Lower bounds from spin-reflection positivity for an acyclic C₁₀H₁₂ non-Kekulé diradical in the Pariser–Parr–Pople model

The molecule is C₁₀H₁₂, with the SMILES [CH2]C=CC(=CC=C)C([CH2])=C. Its 10 carbons, numbered in that order, have one π orbital each, and the nine bonds are 1–2–…–7, 8–9, 4–8 and 8–10. The Hamiltonian is H = −t Σ hᵢⱼ + U Σ nᵢ↑nᵢ↓ + Σ Vᵢⱼ(nᵢ − 1)(nⱼ − 1), where hᵢⱼ = Σσ (c†ᵢσ cⱼσ + h.c.) hops along a bond. Here t = 2.4 eV and U = 8 eV. The geometry is idealized as flat, with bonds of 1.4 Å and 120° angles; 1–2–3–4, 2–3–4–5, 8–4–5–6, 3–4–8–9 and 4–5–6–7 are trans. The last sum has each pair of atoms once. At r Å apart, Vᵢⱼ is the screened form U/(2√(1 + 0.6117r²)) rounded to 0.01 eV, which at the shortest distances gives 2.70 eV at 1.40 Å, 1.87 eV at 2.42 Å and 1.66 eV at 2.80 Å.

E(M) is the lowest energy of this finite lattice model with 10 π electrons and Sᶻ = M, that is, with total spin at least M. We certify these energies and the spin gap.

Bounds are rounded outwards (lower ones down, upper ones up), unless marked ≈. Differences and percentages come from the printed numbers, and errors marked < are rounded up.

Atoms 1, 3, 5, 7 and 8 form one sublattice, against five in the other, and we start from half the difference, M = 0. Exchange particles and holes for the down spins, with a sign on one sublattice. A state becomes a 252×252 matrix W, indexed by the occupations a of five up electrons and b of five down holes. H acts as L(W) = TW + WT + D∘W, where T is the spinless hopping, ∘ multiplies entries, and D(a, b) = ½Σᵢⱼ Vᵢⱼ(aᵢ − bᵢ)(aⱼ − bⱼ) with Vᵢᵢ = 8 eV. Moving one electron from atom 1 to 2 costs D = 8 − 2.7 = 5.3 eV. The matrix V has no eigenvalue below 4.63 eV, so the cross term −a·Vb is minus a Gram matrix.

Replacing a Hermitian W by |W| can't raise that term and changes no other, so some lowest state has W₀ ⪰ 0 (Lieb). If W ≻ 0 and L(W) ⪰ eW, then E(0) tr(W₀W) = tr(W₀L(W)) ≥ e tr(W₀W). This matrix form of Barta's bound needs only 252×252 factorizations for 63,504 amplitudes. The Hückel levels are ±5.126, ±3.394 (twice), ±1.589 and 0 (twice) eV. W = 1 has L(W) = 2T, so the lowest five give e ≈ 2×(−13.503) = −27.006 eV. The best determinant found gives −15.41941 eV and a converged Lanczos vector −16.95598 eV. Errors below are measured from the latter, as shares of the correlation energy between the two, 1.53657 eV.

The matrix exp(−βT) is a projected spin-density-wave state, and multiplying its entries by exp(−gD), a Jastrow factor, keeps it positive (β and g are in 1/eV). With tr W² = 1 and δ = 10⁻⁷ added to the diagonal, the largest e and the Rayleigh quotient bracket E(0) (a dash is below −100):

β | g = 0 | g = 0.02 | g = 0.05 | g = 0.07 | g = 0.1
0.2 | [−19.1, −14.0] | [−19.5, −13.5] | [−20.1, −12.5] | [−20.6, −11.8] | [−21.2, −10.6]
0.4 | [–, −15.9] | [−47, −16.18] | [−18.3, −16.15] | [−18.2, −15.8] | [−18.9, −15.1]
0.5 | [–, −15.7] | [−73, −16.25] | [−22.5, −16.54] | [−17.83, −16.46] | [−18.3, −15.97]
1 | [–, −14.7] | [–, −15.6] | [−45, −16.43] | [−32, −16.70] | [−24.5, −16.69]
2 | [–, −14.2] | [–, −15.1] | [−75, −16.11] | [−58, −16.46] | [−44, −16.58]
5 | [–, −14.1] | [–, −15.0] | [–, −16.03] | [−85, −16.39] | [−62, −16.53]

The best lower bound here, at β = 0.5 and g = 0.07, errs by 57%, and the best upper bound, at β = 1 and g = 0.07, by 17%. The latter state's own lower bound is worse than that of W = 1. Lanczos vectors grown from W = 1 needn't be positive, so δ is tuned for their lower bounds.

steps | least eigenvalue of W | δ | E(0) ≥ | error | E(0) ≤ | error
4 | −0.03 | 0.1 | −20.43 | 226% | −14.640 | 151%
8 | −0.006 | 0.03 | −18.38 | 93% | −16.796 | 10%
12 | −0.002 | 0.03 | −18.55 | 104% | −16.940 | 1.0%
16 | −10⁻⁴ | 0.003 | −17.31 | 23% | −16.95547 | 0.033%
24 | −2×10⁻⁶ | 10⁻⁴ | −16.984 | 1.8% | −16.95598 | <0.0007%

After 78 Lanczos steps, W's eigenvalues begin 0.625, 0.619, 0.186, 0.185 and 0.141. With δ = 10⁻⁷ it proves −16.95600 ≤ E(0) ≤ −16.95598 eV, in 0.4 s. Other sectors go the same way.

M | size of W | free electrons | E(M) ≥ | E(M) ≤ | E(M) − E(M − 1)
0 | 252 | −27.006 | −16.9560 | −16.9559 | –
1 | 210 | −27.006 | −16.8586 | −16.8585 | [0.0973, 0.0975]
2 | 120 | −23.828 | −14.9075 | −14.9074 | [1.9510, 1.9512]
3 | 45 | −17.040 | −10.7107 | −10.7106 | [4.1967, 4.1969]
4 | 10 | −10.252 | −6.4248 | −6.4247 | [4.2858, 4.2860]
5 | 1 | 0.000 | 0.0000 | 0.0000 | [6.4247, 6.4248]

So the ground state is a singlet, and the lowest state of higher spin is 0.0973 to 0.0975 eV above it, against 0.000 eV for free electrons.